Five particles on a line with contact forces, of masses 1, 1, 1, 1 and 1

In the 1D continuum (ħ = 1), five particles with masses 1, 1, 1, 1 and 1 have
H = p₁²/2 + p₂²/2 + p₃²/2 + p₄²/2 + p₅²/2 − 6δ(x₁₂) − 6δ(x₁₃) − 3δ(x₁₄) − 2δ(x₁₅) − 6δ(x₂₃) − 3δ(x₂₄) − 2δ(x₂₅) − 3δ(x₃₄) − 2δ(x₃₅) − 4δ(x₄₅).
E is the bottom of the spectrum at zero total momentum, with no exchange symmetry imposed. Here xᵢⱼ = xᵢ − xⱼ.

Final and intermediate bounds are rounded outwards (lower ones down, upper ones up). Percentage gaps come from the printed bounds.

1. Pairs. If the momentum k is conjugate to a separation x, the lowest level of ak² − gδ(x) is −g²/(4a). A sum of such terms is at least the sum of their minima, and repulsions can be dropped. If each particle splits its kinetic energy equally among its pairs, they get a = 1/4, 1/4, 1/4, 1/4, 1/4, 1/4, 1/4, 1/4, 1/4, 1/4, and E ≥ −(3·36/(1/4) + 3·9/(1/4) + 3·4/(1/4) + 16/(1/4))/4 = −163.

2. Local energy. The kinks of ψ = exp(−(1/2)(6|x₁₂| + 6|x₁₃| + 3|x₁₄| + 2|x₁₅| + 6|x₂₃| + 3|x₂₄| + 2|x₂₅| + 3|x₃₄| + 2|x₃₅| + 4|x₄₅|)) cancel every δ. With the particles in a given order, ψ decays along each gap at a rate that sums the coefficients across it. Let Q = Σ (change of rate at a particle)²/(its mass). With rates in units of 1/2, Hψ/ψ = −(1/8)Q. Up to symmetry the orders are
12345: rates 17, 22, 15, 10; Q = 17² + 5² + 7² + 5² + 10² = 488
12354: rates 17, 22, 15, 13; Q = 17² + 5² + 7² + 2² + 13² = 536
12435: rates 17, 22, 23, 10; Q = 17² + 5² + 1² + 13² + 10² = 584
12453: rates 17, 22, 23, 17; Q = 17² + 5² + 1² + 6² + 17² = 640
12534: rates 17, 22, 24, 13; Q = 17² + 5² + 2² + 11² + 13² = 608
12543: rates 17, 22, 24, 17; Q = 17² + 5² + 2² + 7² + 17² = 656
14235: rates 17, 24, 23, 10; Q = 17² + 7² + 1² + 13² + 10² = 608
14253: rates 17, 24, 23, 17; Q = 17² + 7² + 1² + 6² + 17² = 664
15234: rates 17, 23, 24, 13; Q = 17² + 6² + 1² + 11² + 13² = 616
41235: rates 13, 24, 23, 10; Q = 13² + 11² + 1² + 13² + 10² = 560
By Barta's inequality the worst order, 14253, gives E ≥ −(1/8)·664 = −83.

3. The same ψ as a trial state. An order's weight is its relative multiplicity (1 unless marked) over the product of its rates:
Σ weights = 1/56100 + 1/72930 + 1/86020 + 1/146234 + 1/116688 + 1/152592 + 1/93840 + 1/159528 + 1/121992 + 1/71760 ≤ 0.00010419,
Σ weights·Q = 488/56100 + 536/72930 + 584/86020 + 640/146234 + 608/116688 + 656/152592 + 608/93840 + 664/159528 + 616/121992 + 560/71760 ≥ 0.060218,
so E ≤ −(1/8)·0.060218/0.00010419 ≤ −72.24.

Result: −83 ≤ E ≤ −72.24. Relative to the trial state's total binding, 72.24, the gaps are 126% (equal shares) and 14.9% (local energy). Orders equivalent to 14253 hold 6.0% of ψ², and those equivalent to 12345, with the largest weight, hold 17.1%.

The same argument bounds each pair of fragments. Their largest Q add up to one of these values, each shown for one split:
2345 and 1: 11² + 4² + 4² + 11² = 274
1235 and 4: 14² + 2² + 2² + 14² = 400
1234 and 5: 15² + 3² + 3² + 15² = 468
345 and 12: 7² + 1² + 6² + 6² + 6² = 158
235 and 14: 8² + 8² + 3² + 3² = 146
234 and 15: 9² + 9² + 2² + 2² = 170
123 and 45: 12² + 12² + 4² + 4² = 320
So the break-up threshold is at least −(1/8)·468 = −58.5, and the cluster is bound by at least 13.74.

Second case. Five particles with masses 1, 1, 1, 1 and 1 have
H = p₁²/2 + p₂²/2 + p₃²/2 + p₄²/2 + p₅²/2 − 3δ(x₁₂) − 3δ(x₁₃) − 4δ(x₁₄) − 2δ(x₁₅) − 3δ(x₂₃) − 4δ(x₂₄) − 2δ(x₂₅) − 4δ(x₃₄) − 2δ(x₃₅) − 4δ(x₄₅).

1. Pairs. If each particle splits its kinetic energy equally among its pairs, they get a = 1/4, 1/4, 1/4, 1/4, 1/4, 1/4, 1/4, 1/4, 1/4, 1/4, and E ≥ −(3·9/(1/4) + 4·16/(1/4) + 3·4/(1/4))/4 = −103.

2. Local energy. The kinks of ψ = exp(−(1/2)(3|x₁₂| + 3|x₁₃| + 4|x₁₄| + 2|x₁₅| + 3|x₂₃| + 4|x₂₄| + 2|x₂₅| + 4|x₃₄| + 2|x₃₅| + 4|x₄₅|)) cancel every δ. With rates in units of 1/2, Hψ/ψ = −(1/8)Q. Up to symmetry the orders are
12345: rates 12, 18, 18, 10; Q = 12² + 6² + 8² + 10² = 344
12354: rates 12, 18, 18, 16; Q = 12² + 6² + 2² + 16² = 440
12435: rates 12, 18, 18, 10; Q = 12² + 6² + 8² + 10² = 344
12453: rates 12, 18, 18, 12; Q = 12² + 6² + 6² + 12² = 360
12534: rates 12, 18, 20, 16; Q = 12² + 6² + 2² + 4² + 16² = 456
12543: rates 12, 18, 20, 12; Q = 12² + 6² + 2² + 8² + 12² = 392
14235: rates 12, 20, 18, 10; Q = 12² + 8² + 2² + 8² + 10² = 376
14253: rates 12, 20, 18, 12; Q = 12² + 8² + 2² + 6² + 12² = 392
15234: rates 12, 18, 20, 16; Q = 12² + 6² + 2² + 4² + 16² = 456
41235: rates 16, 20, 18, 10; Q = 16² + 4² + 2² + 8² + 10² = 440
By Barta's inequality a worst order, 12534, gives E ≥ −(1/8)·456 = −57.

3. The same ψ as a trial state.
Σ weights = 1/38880 + 1/62208 + 1/38880 + 1/46656 + 1/69120 + 1/51840 + 1/43200 + 1/51840 + 1/69120 + 1/57600 ≤ 0.00019698,
Σ weights·Q = 344/38880 + 440/62208 + 344/38880 + 360/46656 + 456/69120 + 392/51840 + 376/43200 + 392/51840 + 456/69120 + 440/57600 ≥ 0.077145,
so E ≤ −(1/8)·0.077145/0.00019698 ≤ −48.95.

Result: −57 ≤ E ≤ −48.95. Relative to the trial state's total binding, 48.95, the gaps are 110% (equal shares) and 16.4% (local energy). Orders equivalent to 12534 hold 7.3% of ψ², and those equivalent to 12345, with the joint largest weight, hold 13.1%.

The same argument bounds each pair of fragments. Their largest Q add up to one of these values, each shown for one split:
2345 and 1: 9² + 4² + 1² + 12² = 242
1235 and 4: 8² + 2² + 2² + 8² = 136
1234 and 5: 10² + 4² + 2² + 12² = 264
345 and 12: 6² + 2² + 8² + 3² + 3² = 122
235 and 14: 5² + 5² + 4² + 4² = 82
123 and 45: 6² + 6² + 4² + 4² = 104
So the break-up threshold is at least −(1/8)·264 = −33, and the cluster is bound by at least 15.95.

Third case. Five particles with masses 1, 1, 1, 1 and 1 have
H = p₁²/2 + p₂²/2 + p₃²/2 + p₄²/2 + p₅²/2 − δ(x₁₂) − δ(x₁₃) − 2δ(x₁₄) − 3δ(x₁₅) − δ(x₂₃) − 2δ(x₂₄) − 3δ(x₂₅) − 2δ(x₃₄) − 3δ(x₃₅) − δ(x₄₅).

1. Pairs. If each particle splits its kinetic energy equally among its pairs, they get a = 1/4, 1/4, 1/4, 1/4, 1/4, 1/4, 1/4, 1/4, 1/4, 1/4, and E ≥ −(4/(1/4) + 3·4/(1/4) + 3·9/(1/4))/4 = −43.

2. Local energy. The kinks of ψ = exp(−(1/2)(|x₁₂| + |x₁₃| + 2|x₁₄| + 3|x₁₅| + |x₂₃| + 2|x₂₄| + 3|x₂₅| + 2|x₃₄| + 3|x₃₅| + |x₄₅|)) cancel every δ. With rates in units of 1/2, Hψ/ψ = −(1/8)Q. Up to symmetry the orders are
12345: rates 7, 12, 15, 10; Q = 7² + 5² + 3² + 5² + 10² = 208
12354: rates 7, 12, 15, 7; Q = 7² + 5² + 3² + 8² + 7² = 196
12435: rates 7, 12, 11, 10; Q = 7² + 5² + 1² + 1² + 10² = 176
12453: rates 7, 12, 11, 7; Q = 7² + 5² + 1² + 4² + 7² = 140
12534: rates 7, 12, 10, 7; Q = 7² + 5² + 2² + 3² + 7² = 136
12543: rates 7, 12, 10, 7; Q = 7² + 5² + 2² + 3² + 7² = 136
14235: rates 7, 10, 11, 10; Q = 7² + 3² + 1² + 1² + 10² = 160
14253: rates 7, 10, 11, 7; Q = 7² + 3² + 1² + 4² + 7² = 124
15234: rates 7, 11, 10, 7; Q = 7² + 4² + 1² + 3² + 7² = 124
41235: rates 7, 10, 11, 10; Q = 7² + 3² + 1² + 1² + 10² = 160
By Barta's inequality the worst order, 12345, gives E ≥ −(1/8)·208 = −26.

3. The same ψ as a trial state.
Σ weights = 1/12600 + 1/8820 + 1/9240 + 1/6468 + 1/5880 + 1/5880 + 1/7700 + 1/5390 + 1/5390 + 1/7700 ≤ 0.0014266,
Σ weights·Q = 208/12600 + 196/8820 + 176/9240 + 140/6468 + 136/5880 + 136/5880 + 160/7700 + 124/5390 + 124/5390 + 160/7700 ≥ 0.21325,
so E ≤ −(1/8)·0.21325/0.0014266 ≤ −18.68.

Result: −26 ≤ E ≤ −18.68. Relative to the trial state's total binding, 18.68, the gaps are 130% (equal shares) and 39.2% (local energy). Orders equivalent to 12345 hold 5.6% of ψ², and those equivalent to 14253, with the joint largest weight, hold 13.0%.

The same argument bounds each pair of fragments. Their largest Q add up to one of these values, each shown for one split:
2345 and 1: 6² + 4² + 3² + 7² = 110
1235 and 4: 5² + 3² + 1² + 9² = 116
1234 and 5: 4² + 2² + 6² = 56
345 and 12: 5² + 1² + 4² + 1² + 1² = 44
235 and 14: 4² + 2² + 6² + 2² + 2² = 64
123 and 45: 2² + 2² + 1² + 1² = 10
So the break-up threshold is at least −(1/8)·116 = −14.5, and the cluster is bound by at least 4.18.